Moment hierarchy for the spin-1 Heisenberg model on a five-coordinated tetragonal net, J = (0.4, 1, 0.8)

Spins 1 sit on an infinite five-coordinated tetragonal net. Its 3D cell has four sites (A1 to A4), and A4(0,0,1) is A4 shifted by (0,0,1) cells. Each cell's ten bonds form three symmetry classes:
class 1, J₁ = 0.4: A1–A2, A1–A4, A2–A3, A3–A4(0,0,1) (making chains)
class 2, J₂ = 1: A1–A3(0,1,0), A2–A4(1,0,0) (making dimers)
class 3, J₃ = 0.8: A1–A2(−1,0,1), A1–A4(0,1,0), A2–A3(0,1,1), A3–A4(1,0,1) (making chains)
H = Σ J Sᵢ·Sⱼ counts each bond once, with ħ = 1. Bound the ground-state energy per site, e.

Bounds and proved ranges are rounded outwards (lower ends down, upper ends up), and a tiny safety margin can shift even round values. Gaps and percentages come from the printed numbers.

Let c₁, c₂, c₃ be the means of ⟨S·S⟩ over each class. Then e = 0.4 c₁ + 0.5 c₂ + 0.8 c₃. Squares give a first bound. Their four-spin terms cancel by S×S = iS, and an unbonded pair is given its extreme S·S.
Let S be A1's spin, and L₁ the sum over A2, A4, L₂ the spin of A3(0,1,0) and L₃ the sum over A2(−1,0,1), A4(0,1,0). For U = −4.05 S − 0.37 L₁ − L₂ − 0.78 L₃ + iS×(0.37 L₁ + L₂ + 0.78 L₃) and V = 4.05 + S·(0.37 L₁ + L₂ + 0.78 L₃),
  0 ≤ U†·U + V² = 49.2075 + 8.5803 S·L₁ + 21.3 S·L₂ + 17.1288 S·L₃ + 0.4107 L₁² + 2.22 L₁·L₂ + 1.7316 L₁·L₃ + 3L₂² + 4.68 L₂·L₃ + 1.8252 L₃².
On average S·L₁ = 2c₁, S·L₂ = c₂, S·L₃ = 2c₃, L₁² ≤ 6, L₁·L₂ ≤ 2, L₁·L₃ ≤ 4, L₂² = 2, L₂·L₃ ≤ 2 and L₃² ≤ 6, so 17.1606 c₁ + 21.3 c₂ + 34.2576 c₃ ≥ −89.3493.
Multiplying by 0.02335 gives e ≥ −2.08631 + R, with the remainder R = −0.00071 c₁ + 0.00265 c₂ + 0.00009 c₃ (rounded away from zero). Since c₁ ≤ 1, c₂ ≥ −2 and c₃ ≥ −2, R ≥ −0.00619. So e ≥ −2.0925.

Any state bounds e from above. These repeat a unit along the given cell vectors, perhaps with commuting or disjoint gates on top, so that interval arithmetic can evaluate them on the infinite lattice.
optimized unit | repeated by | e ≤
24 unentangled spins | (1,1,0) (1,−1,−1) (0,0,3) | −1.5 + 10⁻⁶
20 spins with 50 commuting gates exp(−iθSᶻSᶻ), one a bond, in local axes | (1,1,0) (1,0,−3) (1,−1,−1) | −1.7120
three 8-site clusters | (1,1,0) (1,−1,−1) (0,0,3) | −1.6484
three 8-site clusters joined by seven 3-site and one 2-site gate | (1,1,0) (1,−1,−1) (0,0,3) | −1.7159

The matrix ⟨P†Q⟩ over any list of operators is positive semidefinite in every state. A ground state averaged over symmetries keeps its energy, so entries can be equated under translations and 4 point operations, and many vanish or coincide by spin symmetries and time reversal. Optimizing over the remaining entries, or moments, is a semidefinite program, whose dual certificate is verified in interval arithmetic. The list is centred on A1, with 1 included, and reach is the sum of an operator's sites' distances from the centre, in bonds. For example, with A1, A2, A3(0,1,0) as sites 0 to 2, the matrix's real part, summed over components, includes
P \ Q | S₀ | S₁ | S₂ | iS₀×S₁ | iS₀×S₂
S₀ | 2 | c₁ | c₂ | −c₁ | −c₂
S₁ | c₁ | 2 | ⟨S₁·S₂⟩ | c₁ | 0
S₂ | c₂ | ⟨S₁·S₂⟩ | 2 | 0 | c₂
iS₀×S₁ | −c₁ | c₁ | 0 | 4 − c₁ − ⟨(S₀·S₁)²⟩ | 2⟨S₁·S₂⟩ − Re⟨(S₀·S₁)(S₀·S₂)⟩
iS₀×S₂ | −c₂ | 0 | c₂ | 2⟨S₁·S₂⟩ − Re⟨(S₀·S₁)(S₀·S₂)⟩ | 4 − c₂ − ⟨(S₀·S₂)²⟩

rung | operators added (how many) | moments | e ≥ | relative gap to −1.7159 | uncertified c₁, c₂, c₃ | seconds
1 | Sᵢ to reach 1 (6) | 13 | −3.4001 | 98% | −2.00, −2.00, −2.00 | <0.1
2 | Sᵢ to reach 2 (26) | 105 | −3.0163 | 76% | −1.08, −2.00, −1.98 | <0.1
3 | Sᵢ·Sⱼ on bonds to reach 1 (5) | 118 | −3.0163 | 76% | −1.08, −2.00, −1.98 | <0.1
4 | Sᵢ×Sⱼ on bonds to reach 1 (5) | 118 | −1.9425 | 13% | −0.64, −1.36, −1.26 | <0.1
5 | rank-2 SᵢSⱼ on bonds to reach 1 (5) | 118 | −1.9425 | 13% | −0.64, −1.36, −1.26 | <0.1
6 | products of spins two steps apart to reach 2 (90) | 949 | −1.8767 | 9.4% | −0.61, −1.33, −1.20 | 0.5
7 | three-spin products to reach 2 (40) | 1079 | −1.8711 | 9.0% | −0.61, −1.33, −1.20 | 0.7
8 | Sᵢ to reach 3 (85); Sᵢ·Sⱼ on bonds to reach 4 (30); Sᵢ×Sⱼ on bonds to reach 4 (30); rank-2 SᵢSⱼ on bonds to reach 4 (30) | 4198 | −1.8185 | 6.0% | −0.57, −1.30, −1.18 | 16
Rank 2 is the symmetric traceless part of the tensor product, and pairs two steps apart get all three products. Three-spin products live on connected triples, as Sᵢ(Sⱼ·Sₖ) and Sᵢ·(Sⱼ×Sₖ). The levels of a two-arm star require 2c₃ ≥ −3, but rungs 1, 2 and 3 have −4.00, −3.96 and −3.96. Rung 4 has −2.52.

Starting from rung 7's −1.8711, each group of operators is either dropped or extended by one shell, and the extensions' gains were used to choose rung 8:
operators | e ≥ if dropped | next reach (how many) | moments | e ≥ if extended
Sᵢ | −1.9798 | 3 (85) | 3085 | −1.8326
Sᵢ·Sⱼ on bonds | −1.8773 | 3 (25) | 1614 | −1.8703
Sᵢ×Sⱼ on bonds | −1.9167 | 3 (25) | 2136 | −1.8386
rank-2 SᵢSⱼ on bonds | −1.8711 | 3 (25) | 2645 | −1.8711
products of spins two steps apart | −1.9334 | 3 (120) | 1625 | −1.8691
three-spin products | −1.8767 | not run | – | –
Dropping Sᵢ costs most, 0.1087 or 70% of that rung's gap. Of the extensions that were run, that of Sᵢ gains most, 0.0385 or 25% of that rung's gap. Adding Sᵢ×Sⱼ on bonds gained 1.0738 at first, but only 0.0456 of that is lost by dropping them now.

Rung 8 raises the −2.0925 worked out above to −1.8185, with a separate certificate that isn't printed. So −1.8185 ≤ e ≤ −1.7159, which is 0.2159 to 0.3185 below the unentangled state's −1.5. Diagonalizing 12 sites with periods (2,−1,−1) (1,1,0) (0,0,1) gives an uncertified −1.3300, which the upper bound rules out for the infinite lattice. Minimizing and maximizing a mean under rung 7 and e ≤ −1.7159 bounds it too.
symmetry-averaged mean | rung 8, uncertified | best trial state | proved range
c₁ | −0.573 | −0.422 | −0.972 to −0.100
c₂ | −1.297 | −1.284 | −1.725 to −0.699
c₃ | −1.176 | −1.131 | −1.413 to −0.764
S·S on A1–A2(−1,0,0) (2 steps) | 0.477 | not run | −0.170 to 0.743
S·S on A1–A2(0,0,−1) (2 steps) | 0.875 | not run | ≥ 0.310
S·S on A1–A1(0,0,1) (3 steps) | −0.567 | not run | −1.414 to 0.644
S·S on A1–A3(−1,1,0) (3 steps) | −0.369 | not run | not run
S·S on A1–A2(0,0,1) (4 steps) | −0.244 | not run | not run

At other values of the spin S, rung 7 and a state with commuting gates, its repeating unit and angles chosen afresh for each row, give these bounds, beside the rung's uncertified means, all divided by S²:
S | e/S² ≥ | e/S² ≤ | relative gap | c₁ | c₂ | c₃ | S·S on A1–A2(−1,0,0)
1/2 | −2.2755 | −1.9592 | 16% | −0.63 | −1.78 | −1.42 | 0.47
3/2 | −1.7423 | −1.6369 | 6.4% | −0.59 | −1.21 | −1.13 | 0.52
2 | −1.6800 | −1.6005 | 5.0% | −0.58 | −1.15 | −1.09 | 0.53
5/2 | −1.6434 | −1.5790 | 4.1% | −0.57 | −1.12 | −1.07 | 0.53
3 | −1.6195 | −1.5648 | 3.5% | −0.57 | −1.10 | −1.06 | 0.53